Spectral gap of a quantum graph with twelve vertices and 19 wires

The wires are AB, AC, AG, AK, BE, CD, CE, CF, EH, FG, GH, JL, KL of length 1; BH, DI, DL, FI, IJ, JK of length 2. The Hamiltonian is −d²/dx², with ψ continuous and outgoing slopes that add up to zero at each vertex, so λ₁ = 0. Bound the gap λ₂. Then enclose the next levels.

Bounds are rounded outwards (lower ones down, upper ones up). Percentages and ratios come from the printed bounds.

No single cut disconnects the graph, so rearrangement compares it with a ring of the same length 25: λ₂ ≥ 4π²/625 ≥ 0.0631.

From above, take ψ linear on each wire, with A = −5, B = −10, C = −4, D = 4, E = −10, F = −4, G = −8, H = −12, I = 8, J = 12, K = 6, L = 10.

wire | ℓ | ∫ψ′² | ∫ψ | ∫ψ²
AB | 1 | 25 | −15/2 | 175/3
AC | 1 | 1 | −9/2 | 61/3
AG | 1 | 9 | −13/2 | 43
AK | 1 | 121 | 1/2 | 31/3
BE | 1 | 0 | −10 | 100
BH | 2 | 2 | −22 | 728/3
CD | 1 | 64 | 0 | 16/3
CE | 1 | 36 | −7 | 52
CF | 1 | 0 | −4 | 16
DI | 2 | 8 | 12 | 224/3
DL | 2 | 18 | 14 | 104
EH | 1 | 4 | −11 | 364/3
FG | 1 | 16 | −6 | 112/3
FI | 2 | 72 | 4 | 32
GH | 1 | 16 | −10 | 304/3
IJ | 2 | 8 | 20 | 608/3
JK | 2 | 18 | 18 | 168
JL | 1 | 4 | 11 | 364/3
KL | 1 | 16 | 8 | 196/3
all | 25 | 438 | −1 | 1576

With its mean removed, λ₂ ≤ 438/(1576 − (−1)²/25) = 3650/13133 ≤ 0.2780.

On all such functions, ∫ψ′² − 0.27∫ψ² has the diagonal (3.64, 2.14, 3.64, 1.55, 2.73, 2.14, 2.73, 2.14, 0.96, 1.55, 2.14, 2.14) and the off-diagonals −1.045 for ℓ = 1 and −0.59 for ℓ = 2. Of its pivots 3.64, 1.84, 3.29, 1.22, 1.57, 1.56, 1.20, −2.39, 0.846, 1.14, 1.97, 0.101, one is negative, so these functions' gap exceeds 0.27. The rest of a general ψ vanishes at the vertices, adds its energy without a cross term, and costs at least π²/4. By Cauchy–Schwarz, 1/λ₂ ≤ 1/0.27 + 4/π², so λ₂ ≥ 0.2433. Dividing the wires into equal elements, the same two arguments give:

length | nodes | lower | upper | width/upper | time
1 | 18 | 0.2599 | 0.2670 | 2.7% | 2 ms
1/2 | 43 | 0.2608 | 0.2627 | 0.72% | 3 ms
1/4 | 93 | 0.26112 | 0.26156 | 0.17% | 7 ms
1/8 | 193 | 0.26118 | 0.26129 | 0.042% | 30 ms

On a wire of length ℓ, a solution of energy k² is fixed by its end values, which allows an exact count. The number of levels below k² is Σ⌊kℓ/π⌋ plus the number of negative Gaussian pivots of the vertex matrix with diagonal Σ cot kℓ and off-diagonals −1/sin kℓ.

Here every kℓ is below π, so only the pivots count.

k | pivots, A to L | count
0.51107 | 7.13, 3.59, 6.45, 2.36, 3.07, 3.05, 2.35, −4.74, 1.58, 2.14, 3.82, 0.00029 | 1
0.51108 | 7.13, 3.59, 6.45, 2.36, 3.07, 3.05, 2.35, −4.74, 1.58, 2.14, 3.82, −8.0×10⁻⁵ | 2

The count alone gives 0.261192 ≤ λ₂ ≤ 0.261203, and its lower bound is 4.1 times the first one.

The same count encloses the next levels, here beside Friedlander's lower bound (nπ/50)² and the levels ((n − 1)π/25)² of an interval, which are no bound in general.

n | Friedlander | interval | lower | upper
3 | 0.0355 | 0.0632 | 0.5021 | 0.5022
4 | 0.0631 | 0.142 | 0.8222 | 0.8223
5 | 0.0986 | 0.253 | 1.031 | 1.032
6 | 0.142 | 0.395 | 1.554 | 1.555
7 | 0.193 | 0.568 | 1.768 | 1.770
8 | 0.252 | 0.774 | 1.915 | 1.916
9 | 0.319 | 1.01 | 2.112 | 2.114
10 | 0.394 | 1.28 | 2.467 | 2.468
11 | 0.477 | 1.58 | 3.116 | 3.118
12 | 0.568 | 1.91 | 3.329 | 3.330